Using the spin of an open shell in a 2-RDM bound: 8 electrons in 6 orbitals of Fe(CO)₂ with its Fe–C4 bond stretched to 3.50 Å

Fe(CO)₂, linear at the metal, with its Fe–C4 bond stretched from 1.84 to 3.50 Å. It lies along z. We keep 8 electrons in 6 localized ROHF/def2-SVP orbitals of the triplet, and freeze the other 46. Filled in the mean field: 1 = dyz(Fe), 2 = dxz(Fe), 3 = s(Fe). Half filled: 4 = dxy(Fe), 5 = dx²−y²(Fe). Empty: 6 = sd(Fe).

H = Σ h_pq E_pq + ½ Σ (pq|rs)(E_pq E_rs − δ_qr E_ps), where E_pq = a_p†a_q + b_p†b_q, and a and b annihilate up and down electrons. Our bounds are for this finite model, defined by these rounded integrals, with h_pq = h_qp, (pq|rs) = (qp|rs) = (rs|pq) and all others zero. Repulsion integrals under 2 were replaced by their mean field. All energies are in millihartree.
h11 = −5300, h22 = −5300, h33 = −2957, h44 = −5455, h55 = −5455, h66 = −4757, h14 = −3, h15 = 27, h24 = 27, h25 = 3, h36 = 1015
(11|11) = 850, (11|22) = 782, (11|33) = 406, (11|44) = 821, (11|55) = 814, (11|66) = 729, (22|22) = 850, (22|33) = 406, (22|44) = 814, (22|55) = 821, (22|66) = 729, (33|33) = 303, (33|44) = 414, (33|55) = 414, (33|66) = 385, (44|44) = 916, (44|55) = 867, (44|66) = 732, (55|55) = 916, (55|66) = 732, (66|66) = 706
(12|12) = 34, (13|13) = 8, (14|14) = 30, (15|15) = 34, (16|16) = 21, (23|23) = 8, (24|24) = 34, (25|25) = 30, (26|26) = 21, (34|34) = 12, (35|35) = 12, (36|36) = 58, (45|45) = 24, (46|46) = 32, (56|56) = 32
(11|15) = −5, (11|35) = −7, (11|36) = −165, (11|56) = 14, (22|24) = −5, (22|35) = 7, (22|36) = −165, (22|56) = −14, (33|36) = −50, (44|15) = −20, (44|16) = 5, (44|24) = −6, (44|25) = −3, (44|36) = −165, (55|14) = 3, (55|15) = −6, (55|16) = −5, (55|24) = −20, (55|36) = −165, (66|15) = 3, (66|24) = 3, (66|36) = −154
(12|14) = −3, (12|25) = −3, (12|34) = 7, (12|45) = −3, (12|46) = −14, (13|15) = 2, (13|16) = −6, (13|24) = −2, (13|56) = 2, (14|23) = −2, (14|25) = 12, (14|26) = 8, (14|34) = 2, (14|45) = 7, (14|46) = −2, (15|16) = −8, (15|24) = −8, (15|35) = −2, (15|56) = 2, (16|24) = 8, (16|35) = 2, (16|56) = −3, (23|25) = −2, (23|26) = −6, (23|46) = 2, (24|35) = 2, (24|56) = −2, (25|26) = 8, (25|34) = 2, (25|45) = 7, (25|46) = −2, (26|34) = 2, (26|45) = 5, (26|46) = −3, (34|46) = −12, (35|56) = −12

How cheaply can we narrow the window on the energy E of the lowest triplet, and how much comes from its spin alone? The variational 2-RDM (two-electron reduced density matrix) lower bound, or bootstrap, is a semidefinite program. Its unknowns are the one- and two-body moments (expectation values), and it minimizes ⟨H⟩ under conditions that the true state meets. The moments that it finds, the minimizer, need not be those of any state. They can be taken real, and averaged over spin rotations. For an open shell, averaging over rotations makes the program smaller but the bound weaker. We start with the sum rules ⟨N⟩ = 8, ⟨E_pq N⟩ = 8⟨E_pq⟩ and ⟨S²⟩ = 2, and with ⟨O†O⟩ ≥ 0 for every O that removes two electrons (the P condition), adds two (Q) or moves one (G). Our plan from the start is to take the state with Sz = S in place of the average over rotations. In the first step we compare that with some cheap conditions, and then we set a target for the gap. At each later step we try further conditions, going on to larger ones, up to a limit, if none gains much. We shortlist them by their results, and from that list keep the cheapest that meets the target, or else the cheapest that gains at least two thirds as much as the best.

For orbital 1, say, α1 = a1†a1, β1 = b1†b1, α1′ = 1 − α1, n1 = E11, m1 = 2 − n1, q1 = n1 − 1, S1 is its spin, and s1 projects on single occupation. A configuration lists the number of electrons in each orbital. The upper bound comes from a trial state, here the lowest triplet eigenvector, at −20878.559. Its main configurations, with their weights rounded down, are 222110 82.8%, 112220 5.6%, 221111 3.3%, 212210 2.5%, 122120 2.5%, 220112 1.3%. Numbers are computed in floating point unless they are called proved. Proved bounds are rounded outwards. Unproved energies and gains can be off by 1 in their last digit, as we round them so that they add up. Working uses the printed numbers, an expectation value given without working uses the unrounded moments, and a 0 may be a small number rounded.

Step 1. P, Q and G give −20890.673, which leaves a gap of 12.114. We show a few of the moments, rounded, in units of 10⁻³. We mostly pick ones that differ a lot from the trial state's, or that a test below depends on.
moment | meaning | trial state | minimizer
m1 | holes in dyz(Fe) | 96 | 241
m2 | holes in dxz(Fe) | 96 | 241
m3 | holes in s(Fe) | 69 | 58
m1n6 | holes in dyz(Fe) times electrons in sd(Fe) | 21 | 248
m3n6 | holes in s(Fe) times electrons in sd(Fe) | 99 | 110
S3·S5 | spin correlation of s(Fe) and dx²−y²(Fe) | −17 | −26
E64² | a pair from dxy(Fe) to sd(Fe) | −11 | −130
Against the trial state, the minimizer changes the terms of H that move no electrons by +9.63. Among the others, it saves most on moving a pair from dxy(Fe) to sd(Fe) (−3.80), then a pair from dx²−y²(Fe) to sd(Fe) (−3.79), then two electrons from dyz(Fe) and dxz(Fe) to dxy(Fe) and dx²−y²(Fe) (−3.04).

In this step we search separately for inequalities that involve the total spin, and reserve up to two numbered tests for them, even if other kinds of test promise more. To find the other numbered tests, we scan thousands of simple inequalities at the minimizer, and pick a few that it breaks, favouring short ones with a large estimated gain. For contrast, we sometimes add one that it meets.

(1) While s(Fe) holds one electron, the other orbitals have spin ½ or 3/2, to make 1 in all. Then S3·S = ½(S² + S3² − (S − S3)²) is 1 or −½. So S3·S ≥ −½ s3.
⟨S3·S⟩ = ⟨¾ s3 + S1·S3 + S2·S3 + S3·S4 + S3·S5 + S3·S6⟩ = ¾(25) + (−6) + (−6) + (−26) + (−26) + (−4) ≈ −49
⟨½ s3 + S3·S⟩ = ½(25) + (−49) = −36.5, which is impossible. The trial state gives 12.8. Mixing in 36.5/49.3 ≈ 74% of the trial state would repair it, so alone it can close at most that much of the gap.

(2) W = 3 S3·S5 + 2 S3·S4 vanishes unless s(Fe) has an unpaired electron. If only orbital 5 has one too, W ≥ −9/4, and if only 4 has, W ≥ −3/2. If both have, W is 5/4 in the quartet and −5/4 ± ½√7 in the doublets. So, rounding down, W ≥ −(21/8) s3.
⟨(21/8) s3 + 3 S3·S5 + 2 S3·S4⟩ = (21/8)(25) + 3(−26) + 2(−26) ≈ −64, which is impossible. The trial state gives 16.3. So alone it can close at most 64/80.3 ≈ 80% of the gap.

(3) X = α1′ + β1′ + α3′ − α6 takes integer values, so X(X − 1) ≥ 0.
⟨½X(X − 1)⟩ = ⟨α6 + α1′β1′ + α1′α3′ + β1′α3′ − α1′α6 − β1′α6 − α3′α6⟩ = 98 + 20 + 4 + 8 − 59 − 65 − 29 = −23, which is impossible. The trial state gives 13.6. So alone it can close at most 23/36.6 ≈ 63% of the gap.

Erdahl's T1 condition is ⟨O†O + OO†⟩ ≥ 0 for any sum O of products of three annihilators. The three-body terms cancel. T2 is like T1, but for products of a creator followed by two annihilators. T2′ extends T2 by letting each of its two squares add its own single annihilators, on any of the same orbitals, to O. Braces limit O to some orbitals. Three sets in braces give the orbitals for each of O's three factors. We can ask that a few orbitals have a positive reduced density matrix, with only the electron numbers and spins that the other orbitals can complete. Its higher moments are new unknowns, shared with any other condition on those orbitals.
A condition's cost is its number of Lagrange multipliers: one for an equation or inequality, and r(r + 1)/2 for each spin block with r rows, which makes 2034 for P, Q and G. Its least eigenvalue is that of its matrix at the current minimizer, in the moments' units, with a row for each distinct product of operators. Its gain is the rise in the bound when we add it and solve again. A density matrix has a row for each allowed state. Higher moments are chosen to make the least eigenvalue as large as possible, even where kept conditions share them.
Instead of averaging over rotations, we can take the member |ψ⟩ of the multiplet with Sz = S. Its up and down moments are then separate unknowns, the sum rules say that N↑ − 5, N↓ − 3 and S₊ = Σ a_p†b_p annihilate it, and each block has one change in Sz instead of one spin.
To search for good orbitals for a type of condition, we estimate the gains of many choices, solve with up to three of the most promising, and list the best. Other candidates may just take the orbitals of a numbered test. In all we solve with 16 conditions, and list 9.
condition | cost | least eigenvalue | gain
(1) alone | 1 | – | 0.370
(2) alone | 1 | – | 0.149
(3) alone | 1 | – | 0.381
(1) for every choice of orbitals | 6 | – | 0.370
density matrix of {1,3,6} | 77 | −1.7 | 0.434
density matrix of {1,2,4,5} | 426 | −4.1 | 5.837
T1 on {1,2,4,5,6} | 875 | −26 | 0.997
T2′ on {2,4,6}†{4,6}{1,4,5} | 1066 | −42 | 1.083
P, Q and G for Sz = S | 5772 | – | 8.824
Taking Sz = S gains most in this table, but we put a low cap on the others' cost. Adding all of T1 instead would gain 1.865 at a cost of 2695. As planned, we take Sz = S from now on, and the gap falls to 3.290. We set a target of 0.3.

Step 2. The unit is now 10⁻⁴.
moment | meaning | trial state | minimizer
n6 | electrons in sd(Fe) | 841 | 1418
q4n6 | excess electrons in dxy(Fe) times electrons in sd(Fe) | 73 | 508
α4 − β4 | spin density of dxy(Fe) | 8968 | 8667
α5 − β5 | spin density of dx²−y²(Fe) | 8968 | 8666
E63 | an electron from s(Fe) to sd(Fe) | −1041 | −1033

The negative eigenvalues of the whole T1 matrix, over spin orbitals, add up to −2297 in those units, with most weight on products of the orbitals 126 (15%), 345 (9%), 445 (6%) and 455 (6%). Those of T2 add up to −13170, led by 6†45 (4%), 4†26 (3%), 5†16 (3%) and 5†26 (3%).

(4) The spin of s(Fe) can't pair fully with dxy(Fe) and dx²−y²(Fe) at once. They have spin j ≤ 1, and its product with a spin ½ is at least −(j + 1)/2. So S3·(S4 + S5) ≥ −s3.
⟨s3 + S3·S4 + S3·S5⟩ = 480 + (−233) + (−233) = 14, so it holds. The trial state gives 46.

(5) This tests the amplitude for moving an electron from dyz(Fe) to dx²−y²(Fe) with the T2 operators u = a6†b1b4, v = a6†b4b5 and w = a3†b4b5, writing (u,v) for ⟨u†v + vu†⟩.
(u,u) = ⟨β1β4α6′ + β1′β4′α6⟩ = ⟨β4 − β1′β4 + β1′α6 − β4α6⟩ = 1150 − 808 + 507 − 510 = 339
(v,v) = ⟨β4β5α6′ + β4′β5′α6⟩ = ⟨α6 + β4β5 − β4α6 − β5α6⟩ = 1044 + 728 − 510 − 510 = 752
(w,w) = ⟨α3′β4β5 + α3β4′β5′⟩ = ⟨1 − α3′ − β4 − β5 + α3′β4 + α3′β5 + β4β5⟩ = 10000 − 420 − 1150 − 1151 + 36 + 36 + 728 = 8079
(u,v) = ⟨−b5†b1β4 + b5†b1α6⟩ = −444 + (−39) = −483
(u,w) = ⟨a6†b5†b1a3⟩ = −315
(v,w) = ⟨a6†a3 − a6†a3β4 − a6†a3β5⟩ = −1578 − (−103) − (−103) = −1372
For O = 6u + 5v + w, (O,O) = 36(339) + 25(752) + 8079 + 60(−483) + 12(−315) + 10(−1372) = −7397, which is impossible. The trial state gives 8386. So alone it can close at most 7397/15783 ≈ 47% of the gap.

Spin-resolved P, Q and G count only the part of O|ψ⟩ whose spin equals its Sz = M ≥ 0. With O′ = [S₊, O] and O″ = [S₊, O′], its squared norm is ⟨O†O⟩ − ⟨O′†O′⟩/(2M + 2) + ⟨O″†O″⟩/(2(2M + 2)(2M + 3)).
(6) O = b3†b6† leads to M = 0, and has O′ = b3†a6† + a3†b6† and O″ = 2 a3†a6†.
⟨O†O⟩ = ⟨β3′ − β3′β6⟩ = 375 − 260 = 115
⟨O′†O′⟩ = ⟨α3′ + β3′ − β3′α6 − α3′β6 − 2 a3†b6†b3a6⟩ = 420 + 375 − 362 − 158 − 2(−60) = 395
⟨O″†O″⟩ = ⟨4 α3′ − 4 α3′α6⟩ = 4(420) − 4(420) = 0
So the part with that spin has a squared norm proportional to 12⟨O†O⟩ − 6⟨O′†O′⟩ + ⟨O″†O″⟩ = 12(115) − 6(395) + 0 = −990, which is impossible. The trial state gives 0.4.

We solve with 16 conditions, and list 11.
condition | cost | least eigenvalue | gain
(6) alone | 1 | – | 0.098
(5) alone | 1 | – | 0.063
T2 on {1,2} | 116 | 105 | 0.000
T2 on {3,6}†{4}{1,5} | 176 | −124 | 0.314
T2′ on {1,2} | 216 | 23 | 0.000
T1 on {1,2,4,5} | 620 | −176 | 1.032
T2 on {3,6}†{1,5}{2,4} | 672 | −324 | 1.411
T2′ on {1,4,5}†{2}{4,5} | 744 | −57 | 0.216
spin-resolved P | 906 | −36 | 0.022
spin-resolved Q | 906 | −128 | 0.281
spin-resolved G | 3960 | −304 | 0.620
We keep T1 on {1,2,4,5}, and the gap falls to 2.258.

Step 3.
moment | meaning | trial state | minimizer
n6 | electrons in sd(Fe) | 841 | 1229
m2n6 | holes in dxz(Fe) times electrons in sd(Fe) | 214 | 807
α4 − β4 | spin density of dxy(Fe) | 8968 | 8733
α5 − β5 | spin density of dx²−y²(Fe) | 8968 | 8732
E61² | a pair from dyz(Fe) to sd(Fe) | −978 | −1375

The negative eigenvalues of T1 add up to −1604, led by 126 (13%), 256 (8%), 146 (8%) and 345 (7%). Those of T2 add up to −10767, led by 4†26 (3%), 5†16 (3%), 5†26 (2%) and 4†16 (2%).

(7) O = 7 b3†b5† − b5†b6† leads to M = 0, and has O′ = 7 b3†a5† + 7 a3†b5† − b5†a6† − a5†b6† and O″ = 14 a3†a5† − 2 a5†a6†.
⟨O†O⟩ = ⟨1 + 49 β3′ − β5 − β6 − 49 β3′β5 + β5β6 − 14 b6†b3 + 14 b6†b3β5⟩ = 6046
⟨O′†O′⟩ = ⟨2 + 49 α3′ + 49 β3′ − α5 − β5 − α6 − β6 − 49 β3′α5 − 49 α3′β5 − 98 a3†b5†b3a5 + β5α6 + α5β6 − 2 a5†b6†b5a6 − 14 a6†a3 − 14 b6†b3 + 14 a6†a3β5 − 14 a6†b5†b3a5 − 14 a5†b6†b5a3 + 14 b6†b3α5⟩ = 23707
⟨O″†O″⟩ = ⟨4 + 196 α3′ − 4 α5 − 4 α6 − 196 α3′α5 + 4 α5α6 − 56 a6†a3 + 56 a6†a3α5⟩ = 0
So the part with that spin has a squared norm proportional to 12⟨O†O⟩ − 6⟨O′†O′⟩ + ⟨O″†O″⟩ = 12(6046) − 6(23707) + 0 = −69690, which is impossible. The trial state gives 23760. So alone it can close at most 69690/93450 ≈ 75% of the gap.

We solve with 14 conditions, and list 9.
condition | cost | least eigenvalue | gain
(7) alone | 1 | – | 0.088
density matrix of {2,4,5} | 116 | – | 0.141
T2 on {3,5} | 116 | −32 | 0.003
T2′ on {3,5} | 216 | −32 | 0.003
T2 on {3,6}†{1,5}{2,4} | 672 | −236 | 0.513
T1 on {1,5}{3,6}{1,2,6} | 884 | −102 | 0.124
spin-resolved Q | 906 | −143 | 0.445
spin-resolved P | 906 | −19 | 0.005
spin-resolved G | 3960 | −314 | 0.693
The last addition has raised the gain of spin-resolved Q from 0.281 to 0.445. We keep T2 on {3,6}†{1,5}{2,4}, and the gap falls to 1.745.

Step 4.
moment | meaning | trial state | minimizer
m1n6 | holes in dyz(Fe) times electrons in sd(Fe) | 214 | 712
m2n6 | holes in dxz(Fe) times electrons in sd(Fe) | 214 | 717
α4 − β4 | spin density of dxy(Fe) | 8968 | 8755
α5 − β5 | spin density of dx²−y²(Fe) | 8968 | 8755
E61² | a pair from dyz(Fe) to sd(Fe) | −978 | −1372
Against the trial state, the minimizer changes the terms of H that move no electrons by +3.32. Among the others, it saves most on moving a pair from dyz(Fe) to sd(Fe) (−0.83), then a pair from dxz(Fe) to sd(Fe) (−0.81), then an electron from dx²−y²(Fe) to sd(Fe) (−0.59).

The negative eigenvalues of T1 add up to −1001, led by 126 (8%), 146 (7%), 256 (7%) and 246 (5%). Those of T2 add up to −5380, led by 1†26 (3%), 2†16 (3%), 4†26 (3%) and 5†16 (3%).

We solve with 22 conditions, and list 12. From a long list like this one we also drop some at random, but never the best of all.
condition | cost | least eigenvalue | gain
T2 on {1,2} | 116 | 86 | 0.000
T2′ on {1,2} | 216 | 19 | 0.000
density matrices of {1,3,6}, {2,3,6}, {3,4,6} and {3,5,6} | 464 | – | 0.085
T1 on {2,4,5,6} | 620 | −25 | 0.020
spin-resolved Q | 906 | −36 | 0.059
spin-resolved P | 906 | −10 | 0.003
T2 on {2,6}†{1,2,6}{1,2,5,6} | 1962 | −56 | 0.009
T1 on {1,2,5}{2,4,5,6}{2,4,5,6} | 2090 | −79 | 0.278
T2′ on {1,2,4}†{2,5,6}{2,5,6} | 2252 | −36 | 0.018
T1 on {1,2,4,5,6} | 2660 | −84 | 0.481
spin-resolved G | 3960 | −155 | 0.315
T1 on {1,5,6}{1,2,5,6}{2,3,4,5,6} | 4694 | −117 | 0.651
The last addition has cut the gain of spin-resolved Q from 0.445 to 0.059. We keep T1 on {1,2,4,5,6}, and the gap falls to 1.264.

Step 5.
moment | meaning | trial state | minimizer
n6 | electrons in sd(Fe) | 841 | 1031
m2n6 | holes in dxz(Fe) times electrons in sd(Fe) | 214 | 477
α4 − β4 | spin density of dxy(Fe) | 8968 | 8819
α5 − β5 | spin density of dx²−y²(Fe) | 8968 | 8820
E63 | an electron from s(Fe) to sd(Fe) | −1041 | −1052

The negative eigenvalues of T1 add up to −433, led by 256 (9%), 146 (8%), 136 (8%) and 236 (8%). Those of T2 add up to −3216, led by 1†26 (2%), 2†16 (2%), 1†25 (2%) and 4†26 (2%).

We solve with 12 conditions, and list 9.
condition | cost | least eigenvalue | gain
density matrix of {3,4,6} | 116 | – | 0.025
T2′ on {1,2} | 216 | 15 | 0.000
spin-resolved P | 906 | 5.4 | 0.000
spin-resolved Q | 906 | −39 | 0.071
T2 on {1,2,3} | 1422 | 35 | 0.000
spin-resolved G | 3960 | −117 | 0.199
T2 on {1,3,5,6} | 8432 | −19 | 0.029
all of T1 | 8610 | −80 | 0.763
T2′ on {1,2,3,4,5}†{1,2,5}{1,4,5} | 13140 | −8.3 | 0.088
We keep all of T1, and the gap falls to 0.501.

Step 6.
moment | meaning | trial state | minimizer
m1 | holes in dyz(Fe) | 962 | 1043
m2 | holes in dxz(Fe) | 963 | 1046
α4 − β4 | spin density of dxy(Fe) | 8968 | 8880
α5 − β5 | spin density of dx²−y²(Fe) | 8968 | 8880
E41E52 | electrons from dyz(Fe) to dxy(Fe) and from dxz(Fe) to dx²−y²(Fe) | −2274 | −2333

The negative eigenvalues of T2 add up to −1078, led by 6†16 (2%), 2†45 (2%), 6†26 (2%) and 1†45 (2%).

We solve with 8 conditions, and list 7.
condition | cost | least eigenvalue | gain
spin-resolved Q | 906 | −0.38 | 0.000
spin-resolved P | 906 | 5.6 | 0.000
T2′ on {1,3,6} | 1896 | −0.04 | 0.000
T2′ on {1,2}†{1,2,5}{1,4,5} | 2508 | −6.5 | 0.001
spin-resolved G | 3960 | −30 | 0.072
T2′ on {1,2,4,5} | 9912 | −16 | 0.015
T2 on {1,2,3,4,5,6}†{1,2,6}{1,2,3,4} | 33420 | −26 | 0.245
We keep T2 on {1,2,3,4,5,6}†{1,2,6}{1,2,3,4}, and the gap falls to 0.256.

That meets the target. All three spin-resolved conditions, in place of our additions, would leave 2.649. Leaving out each addition in turn would lose 0.000, 0.000, 0.000, 0.407 and 0.245. So T1 on {1,2,4,5,6}, the costliest that the target can spare, could now be dropped, which would save 2660 and leave a gap of 0.256. For comparison, P, Q and G for Sz = S would leave 0.501 with all of T1 at a cost of 8610, or 0.000 with all of T2′ at a cost of 109632.

For the conditions that we kept, the Lagrange multipliers write H as a constant plus terms with nonnegative expectation values (a sum-of-squares certificate, too long to print). Rounding them and the trial state, checking in exact arithmetic and rounding the result outwards proves −20878.815 ≤ E ≤ −20878.558.
Evaluating the certificate in the trial state shows where the remaining gap is, rounded so as to add up: 0.020 in Q, 0.038 in G, 0.116 in all of T1 and 0.082 in T2 on {1,2,3,4,5,6}†{1,2,6}{1,2,3,4}. The other conditions have under 0.001 each.